The monomer–dimer gas on a three-dimensional net with coordination 4 and 7

The infinite net has sites A, B and C in each cell (r₁,r₂,r₃). The bonds are A–A(0,0,1), A–B, A–B(0,−1,0), A–B(0,0,−1), A–C(−1,−1,0), A–C(−1,0,−1), B–B(0,0,1), B–C, B–C(0,−1,0) and their translates, where a bare letter means cell 0. Dimers cover bonds, no two sharing a site, with activity z = 1/2. Bound the pressure p = lim (ln Z)/N per site.

Bounds are rounded outwards (lower ones down, upper ones up). Gaps and percentages come from the printed numbers.

By Heilmann–Lieb the matching polynomial's roots are real, with squares x ≤ 4(7 − 1) = 24. So p is the mean of g(x) = ½ ln(1 + (1/2)x), whose derivatives alternate in sign. By Godsil, ⟨xᵏ⟩ counts closed walks of length 2k on the tree of self-avoiding paths.

From A or B, the paths of 1, 2, … steps number 7, 36, 180, 906, 4514, and the closed walks of 2, 4, … steps 7, 7² + 5×6 + 2×3 = 85, 7³ + 2×7×36 + 5×6² + 2×3² + 180 = 1225, then 19225 and 317545.
From C, the paths of 1, 2, … steps number 4, 24, 132, 644, 3204, and the closed walks of 2, 4, … steps 4, 4² + 4×6 = 40, 4³ + 2×4×24 + 4×6² + 132 = 532, then 8040 and 130248.
With two rings of 3 bonds per cell, the mean first departs from that on the tree of all non-reversing paths at k = 3: 998 − 6×2/3 = 994.

For k = 0, 1, …, the moments mₖ = ⟨xᵏ⟩ begin 1, 6, 70, 994, 46490/3, 765338/3, 4352454, 228476210/3. The means of (24 − x)xᵏ begin 18, 74, 686, 25078/3, 350422/3, 1770250.

A Gauss, Radau or Lobatto rule replaces the spectrum by a few weighted nodes with the same moments up to order K, fixing none, one or both ends of x's range as nodes. The others are the roots of a polynomial that is orthogonal under the weight which vanishes at those ends. The rule integrates a Hermite interpolant of g, whose remainder has one sign, so rules with a node at 0 give lower bounds and the others upper bounds.
K = 1: Lobatto gives (3/4) g(0) + (1/4) g(24), so p ≥ 0.320.
   Gauss gives g(6), so p ≤ 0.694.
K = 2: Radau gives (17/35) g(0) + (18/35) g(35/3), so p ≥ 0.494.
   Radau gives (162/179) g(37/9) + (17/179) g(24) ≈ 0.5054 + 0.1218, so p ≤ 0.628.
K = 3: Lobatto gives (859/2058) g(0) + 0.5419 g(343/37) + (133/3270) g(24) ≈ 0 + 0.4685 + 0.0522, so p ≥ 0.520.
   Gauss, from the roots of 17x² − 287x + 532, gives 0.69309 g(2.1198) + 0.3069 g(14.76) ≈ 0.2504 + 0.3262, so p ≤ 0.577.
K = 4: Radau, from the roots of 399x² − 8775x + 36274, gives 0.3185 g(0) + 0.4771 g(5.519) + 0.2044 g(16.47) ≈ 0 + 0.316 + 0.227, so p ≥ 0.543.
   Radau, from the roots of 2577x² − 37389x + 55498, gives 0.6305 g(1.679) + 0.3515 g(12.83) + 0.01798 g(24) ≈ 0.1921 + 0.3521 + 0.0231, so p ≤ 0.568.
K = 5: Lobatto, from the roots of 166494x² − 3272895x + 11532799, gives 0.2876 g(0) + 0.4589 g(4.600) + 0.2454 g(15.06) + 0.008063 g(24) ≈ 0 + 0.274 + 0.263 + 0.010, so p ≥ 0.547.
   Gauss, from the roots of 34662x³ − 940905x² + 6166417x − 5589180, gives 0.5159 g(1.076) + 0.3386 g(8.557) + 0.1455 g(17.51) ≈ 0.111 + 0.282 + 0.166, so p ≤ 0.559.

Gaps are relative to the last row's midpoint, p ≈ 0.554, and K = 9 is skipped.
K | p ≥ | p ≤ | gap/p
6 | 0.5514 | 0.5566 | 0.94%
7 | 0.5522 | 0.5548 | 0.47%
8 | 0.5531 | 0.5544 | 0.23%
10 | 0.55354 | 0.55383 | 0.052%
These rules and 10 exact moments took 1 s. The Mayer series begins 3/2 − 35/8 + 497/24 − 23245/192 ≈ −103.2, with growing terms. At K = 8, knowing only x ≤ 48 gives p ≤ 0.5546, and having no ceiling p ≤ 0.5548, which multiply the gap by 1.2 and 1.3.

The covered share of the sites is ρ = ⟨zx/(1 + zx)⟩. Its derivatives in x alternate too, and the rules without the top node are Padé approximants. These are the first few.
ρ ≤ 6z/(1 + 6z) = 0.7500
ρ ≥ 18z/(3 + 35z) ≥ 0.4390
ρ ≤ (102z + 532z²)/(17 + 287z + 532z²) ≤ 0.6270
ρ ≥ (2394z + 24720z²)/(399 + 8775z + 36274z²) ≥ 0.5324
ρ ≤ (207972z + 3219090z² + 5589180z³)/(34662 + 940905z + 6166417z² + 5589180z³) ≤ 0.5855
K = 10 gives 0.5665 ≤ ρ ≤ 0.5685. The Bethe approximation, which ignores rings, gives p ≈ 0.55396, and that lies 0.023% of p above the upper bound.